Consistent marginals for the spin-1 Heisenberg sawtooth chain with biquadratic exchange

Each cell n ∈ ℤ has spins aₙ and bₙ of length 1 (ħ = 1), and

H = Σₙ [aₙ·bₙ + bₙ·aₙ₊₁ + 2 aₙ·aₙ₊₁ − 0.5 [(aₙ·bₙ)² + (bₙ·aₙ₊₁)²] − (aₙ·aₙ₊₁)²].

Bound the ground-state energy per cell, e, by requiring a cluster's density matrix to look translation invariant.

Gaps and percentages come from the printed, rounded numbers, unless stated otherwise.

On the consecutive sites a₁, b₁, a₂, b₂, a₃, b₃ (written a₁…b₃), sharing each term equally among its copies gives

K = (1/3) (a₁·b₁ + a₂·b₂ + a₃·b₃) + (1/2) (b₁·a₂ + b₂·a₃) + a₁·a₂ + a₂·a₃ − (1/6) [(a₁·b₁)² + (a₂·b₂)² + (a₃·b₃)²] − (1/4) [(b₁·a₂)² + (b₂·a₃)²] − (1/2) [(a₁·a₂)² + (a₂·a₃)²],

whose translates add up to H. The lowest sectors of K begin at −8.548 for total spin 0 (15 multiplets), −8.475 for 1 (36) and −8.430 for 2 (40). So e ≥ −8.548 (bounds are verified and rounded outwards). Averaged over translations, the true state has the same reduced density matrix (marginal) on a₁…b₂ and a₂…b₃, and minimizing ⟨K⟩ under that condition raises the bound to −7.522. To see what matters, each row below requires one more operator to have the same mean on all its copies in the cluster. Each was picked for its gain and simplicity, from up to 13 tried at that step. Any last rows that gained almost nothing are left out.

operator | copies' means in the previous optimal density matrix | e ≥ | part of the full gain so far | lost if only this row is dropped (from unrounded values)
aₙ·bₙ | 0.65, 0.68, −1.17 | −7.952 | 58% | 34%
(bₙ·aₙ₊₁)² | 1.80, 3.55 | −7.742 | 79% | 14%
(aₙ·bₙ)² | 2.37, 1.89, 2.18 | −7.597 | 93% | 15%
bₙ·aₙ₊₁ | −0.19, 0.04 | −7.580 | 94% | 3%
(aₙ·bₙ₊₁)(bₙ·aₙ₊₁) | 0.87, 0.08 | −7.567 | 96% | 1%

The multipliers of these conditions add terms that cancel between translates. Rounded, they give the certificate

K′ = 0.62 a₁·b₁ + 0.4 a₂·b₂ − 0.02 a₃·b₃ + 0.36 b₁·a₂ + 0.64 b₂·a₃ + a₁·a₂ + a₂·a₃ + 0.2 (a₁·b₁)² − 0.68 (a₂·b₂)² − 0.02 (a₃·b₃)² − 0.68 (b₁·a₂)² + 0.18 (b₂·a₃)² − 0.5 (a₁·a₂)² − 0.5 (a₂·a₃)² + 0.02 (a₁·b₂)(b₁·a₂) − 0.02 (a₂·b₃)(b₂·a₃).

The lowest sectors of K′ begin at −7.568 for total spin 0, −7.559 for 1, −7.571 for 2 and −7.566 for 3. So e ≥ −7.571. The last row's −7.567 uses the multipliers before rounding, and the full −7.522 uses all the conditions, in separate certificates.

Matrix-product states of bond dimension χ give e ≤ −6.614 (χ = 2), −7.154 (χ = 4), −7.210 (χ = 8), −7.226 (χ = 16) and −7.236 (χ = 32). The best product state found has −5.599, so the correlation energy is about 1.637. The table's three lower bounds impose no condition, equal means for the terms of H, and equal marginals. The gap from the third to −7.236 is given relative to the correlation energy.

best cluster tried of each length | states | no condition | terms of H | marginals | gap | time
a₁b₁a₂ | 27 | −9.450 | −9.450 | −9.450 | 135% | 0.06 s
a₁…b₂ | 81 | −9.796 | −9.450 | −9.450 | 135% | 0.09 s
a₁…a₃ | 243 | −8.203 | −7.582 | −7.582 | 21% | 0.2 s
a₁…b₃ | 729 | −8.548 | −7.580 | −7.522 | 17% | 0.3 s
a₁…a₄ | 2187 | −7.906 | −7.517 | −7.501 | 16% | 0.8 s
a₁…b₄ | 6561 | −8.140 | −7.514 | −7.501 | 16% | 8 s

Hence −7.501 ≤ e ≤ −7.236. The lower bound comes from the marginals on a₁…a₄, by a separate certificate that is not printed. On a₁…b₄, operators outside H close 5% of the gap left at −7.514.

uncertified mean | optimum on 6 spins | on 8 | trial state
aₙ·bₙ | −0.248 | −0.242 | −0.352
bₙ·aₙ₊₁ | −0.263 | −0.242 | −0.352
aₙ·aₙ₊₁ | −1.223 | −1.229 | −0.988
(aₙ·bₙ)² | 1.849 | 1.836 | 2.057
(bₙ·aₙ₊₁)² | 1.867 | 1.836 | 2.057
(aₙ·aₙ₊₁)² | 2.707 | 2.724 | 2.499
(aₙ·bₙ₊₁)(bₙ·aₙ₊₁) | 0.373 | 0.233 | 0.213

The optimum has entropy 3.86 bits on a₁…b₃ but 4.17 on a₁…b₂, a drop that no translation-invariant state can have. On a₁…b₄ the drop is 3.0 bits.

With coefficient g on O = (aₙ·aₙ₊₁)², equal marginals within a₁…a₄ and freshly optimized trial states with χ ≤ 16 give:

g | e ≥ | e ≤ | product state | gap | ⟨O⟩ at the optimum | in the trial state
−0.25 | −5.551 | −5.439 | −4.171 | 8.8% | 2.404 | 2.196
−0.5 | −6.174 | −6.008 | −4.641 | 12% | 2.564 | 2.351
−1 | −7.501 | −7.226 | −5.599 | 17% | 2.724 | 2.502
−1.5 | −8.886 | −8.499 | −6.572 | 20% | 2.808 | 2.584
−2 | −10.304 | −9.804 | −7.554 | 22% | 2.859 | 2.634